Spin-polarized electrons in the n = 2 Landau level at ν = 1/5 with Rytova–Keldysh repulsion: bounds in the thermodynamic limit

Spin-polarized electrons are restricted to the n = 2 Landau level of the infinite plane, at filling ν = 1/5. In units of the magnetic length ℓ and e²/ℓ, the potential's Fourier transform is 2πf(q)/q with f = 1/(1 + 5 q), the level's form factor is F(q) exp(−q²/4) with F = 1 − q² + (1/8) q⁴, and a uniform background cancels the q = 0 term. Bound e, the least energy per particle of a translation-invariant state.

Bounds are rounded outwards (lower ones down, upper ones up). Gaps come from the printed numbers.

A full level has the exchange energy −X, with X = ½∫ f F² exp(−q²/2) dq ≈ 0.131734 (rounded up), and uniform Hartree–Fock has e₀ = −νX ≈ −0.02635. Fourier components b_G of the local filling add Σ b_G² U(G)/(2ν), where U is the direct minus the exchange potential. These periodic states (the crystals are triangular), averaged over translations, bound e from above. Each shows its first shells with |b_G| > 0.002, with U at the unrounded G, and r collects the other shells and the rounding.
Stripes of wave number 0.95, G ≈ 0.95, 1.90, 2.85: e₀ + (5/2)·[2·0.187²·(−0.235) + 2·0.151²·(−0.214) + 2·0.101²·(−0.202) + r] ≤ −0.107, with r ≈ −0.002.
Electron crystal, G ≈ 1.20, 2.09, 2.41: e₀ + (5/2)·[6·0.139²·(−0.232) + 6·0.067²·(−0.213) + 6·0.047²·(−0.210) + r] ≤ −0.11692, with r ≈ −0.000815.
Two-electron bubbles, G ≈ 0.85, 1.48, 1.70: e₀ + (5/2)·[6·0.137²·(−0.225) + 6·0.053²·(−0.220) + 6·0.027²·(−0.215) + r] ≤ −0.114, with r ≈ −0.0051.
Three-electron bubbles, G ≈ 0.70, 1.20, 1.39: e₀ + (5/2)·[6·0.136²·(−0.173) + 6·0.050²·(−0.232) + 6·0.023²·(−0.224) + r] ≤ −0.099, with r ≈ −0.006.

The pair projector on relative angular momentum m has the Fourier transform 4π L_m(q²) exp(−q²/2), with Laguerre's L_m. A positive-definite interaction costs at least its Hartree energy less its self-energy, which for that projector is ν − (−1)^m per particle. Pairs with even m don't occur, so their energies can be changed freely, and the others can be lowered. So add any pair energies w_m with w_m ≤ 0 for odd m and P(q) = f F² + 2q Σ w_m L_m(q²) ≥ 0 for q ≥ 0. Then e ≥ −X − (4/5) Σ_even w_m + (6/5) Σ_odd w_m.
With w₀, …, w₆ = −0.007, 0, −0.003, −0.003, −0.005, −0.002, 0, Σ w_m L_m(x) = −0.02 + 0.045 x − 0.062 x²/2! + 0.043 x³/3! − 0.015 x⁴/4! + 0.002 x⁵/5!, at x = q². An exact root count shows P ≥ 0, with local minima of 0.0011 at q ≈ 1.10, 0.0051 at q ≈ 2.17 and 0.084 at q ≈ 3.52. So e ≥ −0.131734 + (−4/5)·(−0.015) + (6/5)·(−0.005) ≥ −0.12574.

The table gives nearly the best such bound, with w_m to six places, as more m are used, so its rows are separate certificates that can beat the more coarsely rounded working above. It also describes the dual optimum (uncertified): the rings where P = 0, which carry all its structure factor, and its pairs per particle in each channel, which would be 2/5 without correlations.
m ≤ | e ≥ | gap | first rings, q | pairs, m = 1, 3, … | time
0 | −0.13174 | 16% | – | – | 40 ms
2 | −0.13174 | 16% | – | – | 0.1 s
4 | −0.13174 | 16% | – | – | 0.1 s
6 | −0.12491 | 8.8% | 1.09, 2.30, 3.65 | 0.24, 0, 0 | 0.2 s
8 | −0.12361 | 7.4% | 1.13, 2.16, 3.25 | 0.11, 0, 0, 0 | 0.3 s
12 | −0.12349 | 7.3% | 1.15, 2.15, 3.16 | 0.08, 0, 0, 0 | 0.1 s
20 | −0.12344 | 7.2% | 1.15, 2.12, 2.76 | 0.08, 0, 0, 0 | 0.5 s
32 | −0.12344 | 7.2% | 1.15, 2.07, 2.42 | 0.07, 0, 0, 0 | 2 s
So −0.12344 ≤ e ≤ −0.11692, with the lower bound from the row m ≤ 20, whose own certificate isn't printed. Gaps are shares of e₀ − (−0.11692) = 0.09057, and include the trial state's error.

Other fillings, with m ≤ 20:
ν | e ≥ | e ≤ | best state tried
1/6 | −0.12241 | −0.11691 | electron crystal
1/4 | −0.12482 | −0.11820 | two-electron bubbles
1/3 | −0.12670 | −0.12002 | two-electron bubbles
2/5 | −0.12791 | −0.12070 | three-electron bubbles
1/2 | −0.12878 | −0.12185 | three-electron bubbles